Bottom of the lowest band, from local energies, in a tetragonal lattice with space group P4₁

A particle in the infinite continuum has H = −∇² + V, where

V = −3 C₁ − 2.5 C₂
C₁ = sin x sin z − sin y cos z
C₂ = sin(x + y) sin z + sin(x − y) cos z

The coordinates are the phases bᵢ·r of the cell's reciprocal basis, so ∇² = ∂x² + ∂y² + 0.75∂z², with energies in units of ħ²b₁²/2m. Reciprocal vectors G = (h, j, l) have integer entries, and |G|² = h² + j² + 0.75l². Bound the least energy E₀, which is measured from V's mean.

Bounds are rounded outwards (lower ones down, upper ones up). Percentages come from the printed numbers.

Term by term V ≥ −(3×2 + 2.5×2) = −11, and subdividing the cell proves V ≥ v = −6.36. To improve on E₀ ≥ −6.36, write H = (∇ + ∇S)†·(∇ + ∇S) + ε, with S real and periodic. Here ε = V + ∇²S − |∇S|² is the local energy of exp(−S). The first term is nonnegative and annihilates exp(−S), so min ε ≤ E₀ ≤ max ε (Barta).

Build S from C₁ and C₂. Each symmetrized wave C below has −∇²C = tC, so its coefficient in ∇Cᵢ·∇Cⱼ is that in CᵢCⱼ times (tᵢ + tⱼ − t)/2.

wave | t | size at most
C₁ | 1.75 | 2
C₂ | 2.75 | 2
C₃ = cos x + cos y | 1 | 2
C₄ = cos 2x + cos 2y | 4 | 2
C₅ = cos x cos 2z − cos y cos 2z | 4 | 2
C₆ = cos x sin 2z − cos y sin 2z | 4 | 2
C₇ = cos(2x + y) + cos(x − 2y) | 5 | 2
C₈ = sin x sin y sin 2z | 5 | 1
C₉ = cos 2x cos 2z − cos 2y cos 2z | 7 | 2
C₁₀ = cos 2x sin 2z − cos 2y sin 2z | 7 | 2
C₁₁ = cos 2x cos 2y | 8 | 1
C₁₂ = cos(2x + y) cos 2z − cos(x − 2y) cos 2z | 8 | 2
C₁₃ = cos(2x − y) sin 2z − cos(x + 2y) sin 2z | 8 | 2
C₁₄ = sin 2x sin 2y cos 2z | 11 | 1

C₁² = 1/2 − (1/4) C₄ − C₈ + (1/4) C₉, so |∇C₁|² = 7/8 + (1/16) C₄ + (3/4) C₈ − (7/16) C₉
C₁C₂ = (1/4) C₃ + (1/4) C₅ − (1/4) C₆ − (1/4) C₇ + (1/4) C₁₂ − (1/4) C₁₃, so ∇C₁·∇C₂ = (7/16) C₃ + (1/16) C₅ − (1/16) C₆ + (1/16) C₇ − (7/16) C₁₂ + (7/16) C₁₃
C₂² = 1/2 − (1/2) C₁₀ − (1/2) C₁₁ − (1/2) C₁₄, so |∇C₂|² = 11/8 + (3/8) C₁₀ + (5/8) C₁₁ + (11/8) C₁₄

For S = s₁C₁ + s₂C₂, ε has mean −0.875 s₁² − 1.375 s₂², and its terms include C₁ times −3 − 1.75 s₁ and C₂ times −2.5 − 2.75 s₂.

The coefficients −12/7 and −10/11 would make ∇²S cancel V. Tuned for a term-by-term estimate, S = −0.67 C₂ gives
ε = −0.6172375 − 3 C₁ − 0.6575 C₂ − 0.1683375 C₁₀ − 0.2805625 C₁₁ − 0.6172375 C₁₄.
The waves add up to at most 8.550 in size, so E₀ ≥ −9.17, which is no better than v.

Tuned for the true minimum, S = −0.76 C₁ − 0.47 C₂ gives
ε = −0.8091375 − 1.67 C₁ − 1.2075 C₂ − 0.31255 C₃ − 0.0361 C₄ − 0.04465 C₅ + 0.04465 C₆ − 0.04465 C₇ − 0.4332 C₈ + 0.2527 C₉ − 0.0828375 C₁₀ − 0.1380625 C₁₁ + 0.31255 C₁₂ − 0.31255 C₁₃ − 0.3037375 C₁₄.
Subdivision proves −3.47 ≤ ε ≤ 3.4 everywhere.

Since min ε is concave in S, it can be maximized numerically, and then proved by subdivision. The listed waves join S in order of their terms' sizes in the last ε above. The shortfall is measured from the upper end of −2.656 ≤ E₀ ≤ −2.655, which Ritz's method and a Schur complement give in 501 fully symmetric functions (the ground state is positive, so it has that symmetry).

waves in S | rounded coefficients of C₁, C₂ | E₀ ≥ | relative shortfall | time
C₁ and C₂ | −0.76, −0.47 | −3.462 | 30% | 0.1 s
+ C₃, C₁₂ | −0.75, −0.56 | −3.246 | 22% | 0.4 s
+ C₈, C₉, C₁₃ | −0.98, −0.60 | −3.079 | 16% | 1.9 s
+ C₄, C₅, C₆, C₇, C₁₀, C₁₁, C₁₄ | −0.94, −0.62 | −2.908 | 9.5% | 0.6 s
+ 14 more from the previous row's ε | −1.0, −0.66 | −2.802 | 5.5% | 1.1 s

Add one wave to C₁ and C₂ and optimize again, for six of the twelve others. C₃ with a rounded coefficient of −0.070 gives E₀ ≥ −3.389 (removing 9.0% of the shortfall), C₁₂ with 0.038 gives −3.256 (26%) and C₁₄ with −0.025 gives −3.344 (15%). C₈, C₉ and C₁₃ each remove little or nothing.

Second-order perturbation theory gives −3²×(1/2)/1.75 − 2.5²×(1/2)/2.75 ≈ −3.708, which is provably too low, by about 40% of |E₀|.